A band-filling lower bound for the Hubbard model on the pyrochlore lattice at n = 1

Spin-½ electrons move on an infinite three-dimensional lattice with sites A, B, C and D in each cell. Each cell's bonds, with the far end's cell offset in brackets, are A–B, A–C, A–D, B–C, B–D, C–D, B–A(1,0,0), C–A(0,1,0), D–A(0,0,1), B–D(1,0,−1), B–C(1,−1,0), C–D(0,1,−1). Each site has six bonds.

  H = −Σ_bonds t T_ij + Σ_sites U d_i,

with T_ij = Σ_σ (c†_iσ c_jσ + h.c.), n_i = n_i↑ + n_i↓ and d_i = n_i↑ n_i↓. Here t = 1 and U = 8. There is n = 1 electron per site, and e is the ground-state energy per site. How well does Pauli's principle for the Hubbard operators bound e?

Bounds are rounded outwards (lower ones down, upper ones up). Gaps and percentages come from the printed numbers.

All sites are equivalent, so a ground state averaged over lattice symmetries and spin rotations has ⟨n_iσ⟩ = 1/2. Split c_σ into ξ_σ = c_σ(1 − n_−σ) and η_σ = c_σ n_−σ. Their mean anticommutators are 1/2 and 1/2, with no cross term. On a site Σ_σ η†η = 2d and ξ†η = 0, so for any μ and λ, H − μN is a quadratic form in (ξ, η). Each level ε of the hopping matrix gives it the block [[ε − μ, ε − λ], [ε − λ, ε − μ + 4]]. Since 0 ≤ A†A ≤ {A, A†} for any sum A of these operators, the matching block of occupations lies between 0 and diag(1/2, 1/2). Its least energy f is the sum of the negative eigenvalues of that diagonal matrix times the form's block. They solve E² − τE + D = 0, with τ the product's trace and D its determinant. With both spins,
  e ≥ μ + 2 avg f(ε),
where avg is the mean over the levels.

At wave vector k the levels solve ε⁴ − (12 + 2 cos k₁ + 2 cos k₂ + 2 cos k₃ + 2 cos(k₁ − k₃) + 2 cos(k₁ − k₂) + 2 cos(k₂ − k₃))ε² + (16 + 8 cos k₁ + 8 cos k₂ + 8 cos k₃ + 8 cos(k₁ − k₃) + 8 cos(k₁ − k₂) + 8 cos(k₂ − k₃))ε − 8 cos k₁ − 8 cos k₂ − 8 cos k₃ − 8 cos(k₁ − k₃) − 8 cos(k₁ − k₂) − 8 cos(k₂ − k₃) = 0. Let w sum the products of t over the walks of j steps from A to each site. By j:
    1: 1 on B(−1,0,0), C(0,−1,0), D(0,0,−1), B, C, D. Σw² = 6.
    2: 6 on A; 2 on 6 sites; 1 on 18 sites. Σw² = 78.
    3: 13 on 6 sites; 12 on A; 4 on 18 sites; 2 on 6 sites; 1 on 42 sites. Σw² = 1512.
    4: 78 on A; 50 on 6 sites; 25 on 12 sites; 24 on 6 sites; 12 on 6 sites; 8 on 12 sites; 7 on 24 sites; 6 on 6 sites; 2 on 24 sites; 1 on 54 sites. Σw² = 35214.
    5: 300 on A; 252 on 6 sites; 126 on 12 sites; 120 on 6 sites; 80 on 6 sites; 56 on 12 sites; 48 on 24 sites; 41 on 6 sites; 20 on 6 sites; 18 on 12 sites; 16 on 6 sites; 10 on 24 sites; 9 on 24 sites; 8 on 6 sites; 4 on 18 sites; 2 on 66 sites; 1 on 42 sites. Σw² = 902496.
    6: 1512 on A; 1176 on 6 sites; 682 on 12 sites; 641 on 6 sites; 460 on 6 sites; 348 on 12 sites; 291 on 24 sites; 242 on 6 sites; 156 on 6 sites; 140 on 12 sites; 120 on 6 sites; 83 on 12 sites; 80 on 12 sites; 72 on 24 sites; 62 on 6 sites; 44 on 18 sites; 25 on 24 sites; 24 on 12 sites; 22 on 6 sites; 21 on 24 sites; 14 on 12 sites; 12 on 24 sites; 10 on 6 sites; 6 on 26 sites; 3 on 48 sites; 2 on 54 sites; 1 on 54 sites. Σw² = 24590208.
The moment M_j = avg ε^j is (−1)^j w at the start, and M_2j = Σw². These and longer walks give M_1 = 0, M_2 = 6, M_3 = −12, M_4 = 78, M_5 = −300, M_6 = 1512, M_7 = −7056 and M_8 = 35214.

A site's |t| add up to 6, so x = ε/6 lies in [−1, 1], and any polynomial p(x) ≤ f there gives a bound. It suffices that p ≤ 0, p ≤ τ and p² − τp + D ≥ 0, which exact root isolation confirms. The mean of x^j is M_j/6^j.
  μ = 2, λ = 0: τ = ε, D = −1, p = −2.844x² + 3x − 1.108, and 2 + 2(−1.108 − 2.844 × 1/6) gives e ≥ −1.1640.
  μ = 2.2, λ = 0.6: τ = ε − 0.2, D = 0.2ε − 1.08, p = −0.413x⁴ − 1.953x³ − 3.048x² + 3.85x − 1.191, and 2.2 + 2(−1.191 − 3.048 × 1/6 − 1.953 × (−1/18) − 0.413 × 13/216) gives e ≥ −1.0308.
  μ = 2.5, λ = 0.6: τ = ε − 0.5, D = 0.05ε − 1.0275, p = −0.254x⁶ + 1.219x⁵ + 1.589x⁴ − 1.693x³ − 3.478x² + 3.802x − 1.315, and 2.5 + 2(−1.315 − 3.478 × 1/6 − 1.693 × (−1/18) + 1.589 × 13/216 + 1.219 × (−25/648) − 0.254 × 7/216) gives e ≥ −1.0205.
For the last, with each entry rounded from its exact value:
ε | τ | D | roots | f | p
−6 | −6.500 | −1.328 | −6.698, 0.198 | −6.698 | −6.786
−4.5 | −5.000 | −1.253 | −5.239, 0.239 | −5.239 | −5.240
−3 | −3.500 | −1.178 | −3.809, 0.309 | −3.809 | −3.817
−1.5 | −2.000 | −1.103 | −2.450, 0.450 | −2.450 | −2.451
0 | −0.500 | −1.028 | −1.294, 0.794 | −1.294 | −1.315
1.5 | 1.000 | −0.953 | −0.597, 1.597 | −0.597 | −0.601
3 | 2.500 | −0.878 | −0.312, 2.812 | −0.312 | −0.362
4.5 | 4.000 | −0.803 | −0.191, 4.191 | −0.191 | −0.387
6 | 5.500 | −0.728 | −0.129, 5.629 | −0.129 | −0.130

Upper bounds come from trial states. Uncorrelated sites, filled at random so as to minimize just the on-site terms, have energy 0. A Hartree–Fock state in a doubled cell (local spins up to 0.44, hardly any net spin) gives e ≤ −0.4841. Separate rods holding 17/24 of the bonds, in matrix-product states of bond dimension 50, give e ≤ −0.4273. A gap is the distance from a lower bound to −0.4841, relative to the energy 0.4841 gained over the uncorrelated sites.

Higher degrees use longer walks:
highest degree allowed | μ | λ | lower bound | gap | seconds
2 | 2 | 0 | −1.1640 | 140% | 0.3
4 | 2.2 | 0.6 | −1.0308 | 113% | 0.2
6 | 2.5 | 0.6 | −1.0205 | 111% | 0.2
8 | 2.15 | 0.52 | −1.0087 | 108% | 0.2
12 | 2.18 | 0.52 | −1.0079 | 108% | 0.5
16 | 1.88 | 0.52 | −1.0079 | 108% | 0.8
24 | 1.72 | 0.52 | −1.0079 | 108% | 2

Bounding the two parts of H separately gives −2.0004 for the free band (at degree 24) and 0 for the on-site term, a gap of 313%. The table's last row closes 65% of that. With λ = μ, so that no multiple of ξ†η = 0 is added to H − μ Σ c†c, degree 24 gives −1.2999 in place of −1.0079.

Anderson's bound instead spreads one cell of H − μN over equivalent terms of an operator h on the sites A001 B001 C001 D001 D010 A011, numbered from 1, and takes its lowest level over all particle numbers. Sites are named by position, so B100 is site B of cell (1,0,0). The best weights, at μ = 4.9, round to
  h = −4.35(T_12 + T_14 + T_24)/3 − 6.16(T_13 + T_23 + T_34)/3 − 1.38(T_35 + T_36)/2 − 0.11 T_56 + 16.19(d_1 + d_2 + d_4)/3 + 15.23 d_3 + 0.58(d_5 + d_6)/2 − 10.99(n_1 + n_2 + n_4)/3 − 8.29 n_3 − 0.32(n_5 + n_6)/2.
With 0, 1, 2, … electrons the lowest levels are about 0.00, −11.14, −19.57, −21.46, −22.98, −23.393, −23.415, −23.35, −23.12, −21.95, −18.76, −15.58, −7.20. The proved minimum gives e ≥ [−23.4152 + 4.9 × 4]/4 = −0.9538. A separate certificate, not shown, has less rounded coefficients, and its own minimum over all particle numbers gives −0.9529.
Below, U varies, and new upper bounds are from mean-field states.
U | separate parts | degree 24 | cluster | upper bound
2 | −2.0004 | −1.6198 | −1.6532 | −1.4973
4 | −2.0004 | −1.3551 | −1.3670 | −0.9973
8 | −2.0004 | −1.0079 | −0.9529 | −0.4841
16 | −2.0004 | −0.6435 | −0.5263 | −0.2475
32 | −2.0004 | −0.3580 | −0.2535 | −0.1244
The cluster beats the degree-24 bound at U = 8, 16 and 32.

Result: −0.9529 ≤ e ≤ −0.4841, a gap of 97%. The lower bound comes from the separate certificate for the cluster.